Anisotropic three-photon Rabi model with a Kerr term: seventh level of a sector

A doublet (σz = ±1, σ₊ = σ₋† = |↑⟩⟨↓|) couples to an untruncated oscillator a. In units of a's quantum,
H = a†a + σz + 0.05a†²a² + 0.05(a³σ₊ + a†³σ₋) + 0.2(a†³σ₊ + a³σ₋).
Enclose the seventh-lowest eigenvalue E among the states that H connects to |0,↓⟩ (no quanta).

Bounds are rounded outwards (lower ones down, upper ones up). Gaps come from the printed numbers.

a³σ₊ annihilates |0,↓⟩, and a†³σ₊ and a†³σ₋ alternately generate |0,↓⟩, |3,↑⟩, |6,↓⟩, |9,↑⟩, |12,↓⟩, …. In this chain d(n) = ⟨n|H|n⟩ and β(n) = ⟨n−1|H|n⟩², counting sites from 0.
|6j,↓⟩: d(2j) = 6j − 1 + 0.05(6j)(6j−1) = 1.8j² + 5.7j − 1, β(2j) = 0.0025(6j)(6j−1)(6j−2).
|6j+3,↑⟩: d(2j+1) = (6j+3) + 1 + 0.05(6j+3)(6j+2) = 1.8j² + 7.5j + 4.3, β(2j+1) = 0.04(6j+3)(6j+2)(6j+1).
Thus d = −1, 4.3, 6.5, 13.6, 17.6, 26.5, 32.3, 43, … and β = 0, 0.24, 0.3, 20.16, 3.3, 109.2, 12.24, 319.2, ….

For any weight q > 0, a link can lower the energy by at most qψ(n)² + (β/q)ψ(n−1)², by a completed square. So H ≥ diag R, with R(n) = d(n) − q(n) − β(n+1)/q(n+1) and q(0) = 0. For the tail, q(2j) = 0.0125(6j)(6j−1) and q(2j+1) = 0.04(6j+3)(6j+2) give
R(2j) = 1.8j² + 5.7j − 1 − 0.0125(6j)(6j−1) − (6j+1) = 1.35j² − 0.225j − 2,
R(2j+1) = 1.8j² + 7.5j + 4.3 − 0.04(6j+3)(6j+2) − 0.2(6j+4) = 0.36j² + 5.1j + 3.26.
Beyond site 15, R(n) ≥ R(17) = 67.1 ≥ x = 28.576, so there the pivots of H − x, eliminated inwards by p(n) = d(n) − x − β(n+1)/p(n+1), are at least q(n). From q(16) = 28.2, rounding down:
p(15): 116.424 − 259.44/28.2 → 107.224
p(14): 98.524 − 3405.6/107.224 → 66.762
p(13): 85.524 − 172.2/66.762 → 82.944
p(12): 69.424 − 2193.36/82.944 → 42.98
p(11): 58.224 − 107.1/42.98 → 55.732
p(10): 43.924 − 1309.44/55.732 → 20.428
p(9): 34.524 − 60.9/20.428 → 31.542
p(8): 22.024 − 702/31.542 → −0.233
p(7): 14.424 + 30.36/0.233 → 144.724
p(6): 3.724 − 319.2/144.724 → 1.518
p(5): −2.076 − 12.24/1.518 → −10.14
p(4): −10.976 + 109.2/10.14 → −0.207
p(3): −14.976 + 3.3/0.207 → 0.966
p(2): −22.076 − 20.16/0.966 → −42.946
p(1): −24.276 + 0.3/42.946 → −24.27
p(0): −29.576 + 0.24/24.27 → −29.567
With six negative pivots, Sylvester's law of inertia allows at most six levels below x, so E ≥ 28.576.

Cutting the chain after site 15 can only raise each level (Ritz). At x = 28.578, rounding up:
p(15): 116.422 → 116.422
p(14): 98.522 − 3405.6/116.422 → 69.27
p(13): 85.522 − 172.2/69.27 → 83.037
p(12): 69.422 − 2193.36/83.037 → 43.008
p(11): 58.222 − 107.1/43.008 → 55.732
p(10): 43.922 − 1309.44/55.732 → 20.427
p(9): 34.522 − 60.9/20.427 → 31.541
p(8): 22.022 − 702/31.541 → −0.234
p(7): 14.422 + 30.36/0.234 → 144.166
p(6): 3.722 − 319.2/144.166 → 1.508
p(5): −2.078 − 12.24/1.508 → −10.194
p(4): −10.978 + 109.2/10.194 → −0.265
p(3): −14.978 + 3.3/0.265 → −2.525
p(2): −22.078 + 20.16/2.525 → −14.093
p(1): −24.278 + 0.3/14.093 → −24.256
p(0): −29.578 + 0.24/24.256 → −29.568
Seven are negative, so E < 28.578.

Likewise, with more digits and enough sites to converge, for levels 1 to 8:
level | uncoupled | lower | upper
1 | −1 | −1.0454 | −1.0453
2 | 4.3 | 3.8071 | 3.8072
3 | 6.5 | 4.7802 | 4.7803
4 | 13.6 | 10.1287 | 10.1288
5 | 17.6 | 15.9791 | 15.9792
6 | 26.5 | 18.3251 | 18.3252
7 | 32.3 | 28.5771 | 28.5772
8 | 43 | 33.7592 | 33.7593
Levels 2 and 3 stay at least 0.973 apart.

Levels 6 to 8 have the mean spacing D ≈ 7.72. Each row is a separate certificate, whose pivots keep more digits than the worked ones.
last site kept | lower (pivots) | upper (chain cut there) | gap/D | time
6 | 18.7 (tail) | 36.0 | 2.2 | 5 ms
8 | 26.26 | 33.66 | 0.96 | 6 ms
10 | 27.99 | 29.17 | 0.15 | 7 ms
12 | 28.559 | 28.597 | 0.0049 | 7 ms
15 | 28.577115 | 28.577153 | 4.9e-6 | 6 ms
18 | 28.577142292 | 28.577142319 | 3.5e-9 | 7 ms
(tail): set by the least R further out.

The uncertified eigenvector's largest weights are 49.6% on |24,↓⟩, 35.0% on |27,↑⟩ and 5.8% on |18,↓⟩, with ⟨a†a⟩ ≈ 25.0 and ⟨σz⟩ ≈ −0.233.